Slowest relaxation of exchange of quanta between equally spaced levels

N particles react by
A + C ⇌ 2B, k = 8 forward, 2 back
A + D ⇌ B + C, k = 6 forward, 9 back
B + D ⇌ 2C, k = 2 forward, 12 back
at rates k·nn′/N, or k·n(n − 1)/N for like reactants. Bound the master equation's least nonzero decay rate Δ, over all compositions, as N → ∞.

All bounds are rounded outwards (lower ones down, upper ones up).

Write dp/dt = −Hp/N. Detailed balance holds at A:B:C:D = 1:2:1:3, so H is similar to a sum of positive terms hᵢⱼ, one for each pair of particles. It conserves n(B) + 2n(C) + 3n(D). Two particles: H = [[8,−4], [−8,4]] on AC,BB; H = [[6,−9], [−6,9]] on AD,BC; H = [[2,−24], [−2,24]] on BD,CC; and H = 0 on any other pair. So a pair term has norm 26.

Upper bounds. The fractions obey a′ = −8ac − 6ad + 2b² + 9bc, b′ = 16ac + 6ad − 4b² − 9bc − 2bd + 12c², c′ = −8ac + 6ad + 2b² − 9bc + 4bd − 24c², d′ = −6ad + 9bc − 2bd + 12c². Near an equilibrium, linear observables are eigenfunctions up to an error of order 1/√N, so each nonzero eigenvalue x of the linearized dynamics is at least Δ. Among the species present, its matrix is minus the Jacobian. For absent species it is instead minus the rate matrix of one such particle in that background, which counts as lost when a reaction leaves two of them. A search for equilibria with low x gave these examples. By composition A:B:C:D,
1:0:0:0 has [[0,0,0,0], [0,0,0,0], [0,0,8,0], [0,0,0,6]], x²(x − 6)(x − 8) = 0, so Δ ≤ 6.
0:0:0:1 has [[6,0,0,0], [0,2,0,0], [0,0,0,0], [0,0,0,0]], x²(x − 2)(x − 6) = 0, so Δ ≤ 2.
1:12:36:648 has [[4176,−372,−100,6], [−4464,1716,−772,18], [−3600,−2316,1844,−54], [3888,972,−972,30]]/697, x²(485809x² − 5412902x + 14361072) = 0, so Δ ≤ 4.357.
1:2:1:3 has [[26,−17,−10,6], [−34,31,−22,−2], [−10,−11,74,−14], [18,−3,−42,10]]/7, x²(49x² − 987x + 4712) = 0, so Δ ≤ 7.776.
1:4:4:24 has [[176,−52,−28,6], [−208,116,−76,2], [−112,−76,236,−22], [144,12,−132,14]]/33, x²(363x² − 5962x + 24400) = 0, so Δ ≤ (271 − √241)/33 ≤ 7.742.

Lower bounds. H² sums products of pair terms that coincide (≥ 0), share one particle (T) or are disjoint (R ≥ 0). If T + tR ≥ κH for n particles and some fixed t, averaging over the n-subsets of N particles gives T + tR(n − 3)/(N − 3) ≥ κH(N − 2)/(n − 2). For large N the left side is at most H², so Δ ≥ κ/(n − 2). For n = 3, κ is the least generalized eigenvalue away from the zero mode. On the classes of connected states on which H acts:
AAC,ABB: H = [[16,−4], [−16,4]], T = [[128,−32], [−128,32]], κ = 8
AAD,ABC,BBB: H = [[12,−9,0], [−12,17,−12], [0,−8,12]], T = [[72,−126,108], [−168,262,−204], [96,−136,96]], κ² − 14κ − 24 = 0, κ = 7 − √73
ABD,ACC,BBC: H = [[8,−24,−18], [−2,40,−4], [−6,−16,22]], T = [[78,−240,−174], [−20,896,−164], [−58,−656,338]], 17κ² − 583κ + 4068 = 0, κ = 9.749
ACD,BBD,BCC: H = [[14,−4,−18], [−8,8,−24], [−6,−4,42]], T = [[150,32,−642], [64,40,−432], [−214,−72,1074]], 5κ² − 142κ + 247 = 0, κ = (71 − √3806)/5
ADD,BCD,CCC: H = [[12,−9,0], [−12,11,−72], [0,−2,72]], T = [[72,−72,648], [−96,186,−4104], [24,−114,3456]], κ² − 54κ + 270 = 0, κ = 27 − 3√51
BDD,CCD: H = [[4,−24], [−4,24]], T = [[8,−48], [−8,48]], κ = 2
That proves nothing.
For n = 4, t = 1, κ is the least generalized eigenvalue away from the zero mode. On the worst classes of connected states on which H acts:
AAAC,AABB: H = [[24,−4], [−24,4]], T + R = [[384,−64], [−384,64]], κ = 16
AAAD,AABC,ABBB: H = [[18,−9,0], [−18,25,−12], [0,−16,12]], T + R = [[216,−252,108], [−504,652,−300], [288,−400,192]], κ² − 28κ + 48 = 0, κ = 14 − 2√37
AABD,AACC,ABBC,BBBB: H = [[14,−24,−18,0], [−2,56,−4,0], [−12,−32,30,−24], [0,0,−8,24]], T + R = [[228,−480,−426,432], [−40,2304,−260,96], [−284,−2080,1022,−1008], [96,256,−336,480]], 23κ³ − 1807κ² + 38708κ − 173088 = 0, κ = 6.048
AACD,ABBD,ABCC,BBBC: H = [[28,−4,−18,0], [−16,14,−24,−27], [−12,−4,58,−12], [0,−6,−16,39]], T + R = [[692,−48,−1182,324], [−192,276,−384,−738], [−788,−64,2782,−912], [288,−164,−1216,1326]], 86κ³ − 7879κ² + 205931κ − 1582614 = 0, κ = 14.23
AADD,ABCD,ACCC,BBBD,BBCC: H = [[24,−9,0,0,0], [−24,25,−72,−12,−36], [0,−2,96,0,−4], [0,−8,0,18,−24], [0,−6,−24,−6,64]], T + R = [[432,−306,648,108,324], [−816,924,−5976,−156,−2088], [48,−166,7296,48,−520], [192,−104,1152,264,−1056], [144,−348,−3120,−264,3340]], κ = 4.723
ACDD,BBDD,BCCD,CCCC: H = [[20,−4,−18,0], [−8,12,−24,0], [−12,−8,44,−144], [0,0,−2,144]], T + R = [[372,64,−786,2592], [128,112,−576,3456], [−524,−192,1686,−23328], [24,16,−324,17280]], 13κ³ − 2043κ² + 58960κ − 243696 = 0, κ = 4.958
ADDD,BCDD,CCCD: H = [[18,−9,0], [−18,13,−72], [0,−4,72]], T + R = [[216,−144,648], [−288,380,−4248], [72,−236,3600]], κ² − 62κ + 564 = 0, κ = 31 − √397
BDDD,CCDD: H = [[6,−24], [−6,24]], T + R = [[24,−96], [−24,96]], κ = 4
So Δ ≥ 0.917.

Lower bounds on Δ as n grows. Knabe's version uses only the n-particle gap ε and the pair term's norm, and the other columns are κ/(n − 2):
n | largest matrix | gap ε of H ≥ | Knabe (ε − 26)/(n − 2) | t = 0 | t = 1 | t = 100 | seconds
3 | 3 | 12 | none | fails (≈ −1.5) | fails (≈ −1.5) | fails (≈ −1.5) | 0.02
4 | 5 | 15.48 | none | 0.917 | 0.917 | 0.917 | 0.08
5 | 6 | 19.72 | none | 2 | 2 | 2 | 0.09
7 | 10 | 28.28 | 0.456 | 2 | 2 | 2 | 0.1
10 | 18 | 41.03 | 1.87 | 2 | 2 | 2 | 0.2
15 | 36 | 52 | 2 | 2 | 2 | 2 | 0.8
25 | 91 | 72 | 2 | 2 | 2 | 2 | 7

So Δ = 2 exactly. A worst state (uncertified) at n = 25, t = 100 has mean composition ≈0:3:3:94%, against 0:0:0:100% for the best equilibrium above.